An organic radical with 8 nuclei, in a field

An electron spin 1/2 has H = 400 Sᶻ + Σ A S·I (model values, MHz) with 4 × ¹H (I = 1/2, A = 40), 1 × ²H (I = 1, A = −2) and 3 × ¹H (I = 1/2, A = −10). Bound the lowest energy E at M = Sᶻ + Σ Iᶻ = −3, 0 and 3.

Bounds are rounded outwards (lower ones down, upper ones up), and the pieces' minima and the coefficients in Hψ/ψ are rounded down. Gains and percentages come from the printed bounds.

A star of bonds has no sign problem, so by Perron–Frobenius each group's total spin K is maximal in the lowest state, K = (2, 1, 3/2). Give each a piece A S·K + βSᶻ − μm, with m = Sᶻ + Kᶻ. These sum to H − μM if Σβ = 400 + 2μ, and then E ≥ μM + the sum of their minima. Their lower Breit–Rabi levels are −A/4 − μm − ½√(A²(K+½)² + 2Aβm + β²), or AK/2 ± β/2 − μm in the stretched states m = ±(K+½). With μ = 0, β = (400, 0, 0) gives E ≥ −243.453 − 1.000 − 7.500 = −251.953 at every M.

Barta's bound is E ≥ min Hψ/ψ for any ψ > 0, with the off-diagonal elements made negative. View a group as 2K qubits with n up, and take ψ = Π zⁿ. To the diagonal energy, flip-flops add −Σ|A|z(2K − n)/2 with the electron up, and −Σ|A|n/(2z) with it down.

M = −3. The basis state Sᶻ = −1/2, Kᶻ = (0, −1, −3/2) gives E ≤ −(400 + 2×1 + 10×3/2)/2 = −208.5. With μ = −21.5 the minima are:
  A = 40, β = 414.1, at m = −1/2: −10 − 10.75 − ½√(100² − 16564 + 414.1²) ≥ −223.799
  A = −2, β = −23.4, at m = −3/2 (stretched): −1 + 11.7 − 32.25 ≥ −21.550
  A = −10, β = −33.7, at m = −1: 2.5 − 21.5 − ½√(20² − 674 + 33.7²) ≥ −33.678
So E ≥ −223.799 − 21.550 − 33.678 + 64.5 = −214.527. With z = (4.73, 0.0396, 0.171), Hψ/ψ is at least:
  electron up, Σn = 1: −212.545 + 114.6n₁ − 0.961n₂ − 4.145n₃, least at (0, 0, 1): −216.69
  electron down, Σn = 2: −168.5 − 24.229n₁ − 24.253n₂ − 24.24n₃, least at (0, 2, 0): −217.006
So E ≥ −217.006 by Barta. Diagonalizing 9 states certifies [−214.4985, −214.4984], with ⟨Kᶻ⟩ ≈ (−0.02, −1.00, −1.50).

M = 0. The basis state Sᶻ = −1/2, Kᶻ = (2, 0, −3/2) gives E ≤ −(400 + 40×2 + 10×3/2)/2 = −247.5. With μ = 1 the minima are:
  A = 40, β = 381, at m = 3/2: −10 − 1.5 − ½√(100² + 45720 + 381²) ≥ −235.599
  A = −2, β = 16, at m = 1/2: 0.5 − 0.5 − ½√(3² − 32 + 16²) ≥ −7.633
  A = −10, β = 5, at m = −2 (stretched): −7.5 − 2.5 + 2 ≥ −8.000
So E ≥ −235.599 − 7.633 − 8.000 = −251.232. With z = (5.1, 5.1, 1.2), Hψ/ψ is at least:
  electron up, Σn = 4: −267.7 + 122n₁ + 4.1n₂ + n₃, least at (0, 1, 3): −260.6
  electron down, Σn = 5: −168.5 − 23.922n₁ + 0.803n₂ + 0.833n₃, least at (4, 1, 0): −263.385
So E ≥ −263.385 by Barta. Diagonalizing 22 states certifies [−250.8726, −250.8725], with ⟨Kᶻ⟩ ≈ (1.99, 0.00, −1.50).

M = 3. The basis state Sᶻ = −1/2, Kᶻ = (2, 1, 1/2) gives E ≤ −(400 + 40×2 − 2×1 − 10×1/2)/2 = −236.5. With μ = 5 the minima are:
  A = 40, β = 306, at m = 3/2: −10 − 7.5 − ½√(100² + 36720 + 306²) ≥ −204.821
  A = −2, β = 14, at m = 1/2: 0.5 − 2.5 − ½√(3² − 28 + 14²) ≥ −8.653
  A = −10, β = 90, at m = 0: 2.5 − ½√(20² + 90²) ≥ −43.598
So E ≥ −204.821 − 8.653 − 43.598 + 15 = −242.072. With z = (10.89, 238.8, 48.56), Hψ/ψ is at least:
  electron up, Σn = 7: −1908.7 + 237.8n₁ + 237.8n₂ + 237.8n₃, least at (4, 2, 1): −244.1
  electron down, Σn = 8: −168.5 − 21.837n₁ + 0.995n₂ + 4.897n₃, least at (4, 2, 2): −244.064
So E ≥ −244.1 by Barta. Diagonalizing 9 states certifies [−240.2401, −240.2400], with ⟨Kᶻ⟩ ≈ (1.99, 1.00, 0.50).

Each bound's distance from the upper end of E's enclosure, relative to that end's gain below the basis state. The last two bounds optimize a log ψ that is quadratic in the n's:
M | gain | pieces | Barta | quadratic, lower | quadratic, upper
−3 | 5.9984 | 0.48% | 42% | −214.4985 (<0.01%) | −214.4984 (<0.01%)
0 | 3.3725 | 11% | 371% | −250.915 (1.3%) | −250.8725 (<0.01%)
3 | 3.74 | 49% | 103% | −240.2401 (<0.01%) | −240.2400 (<0.01%)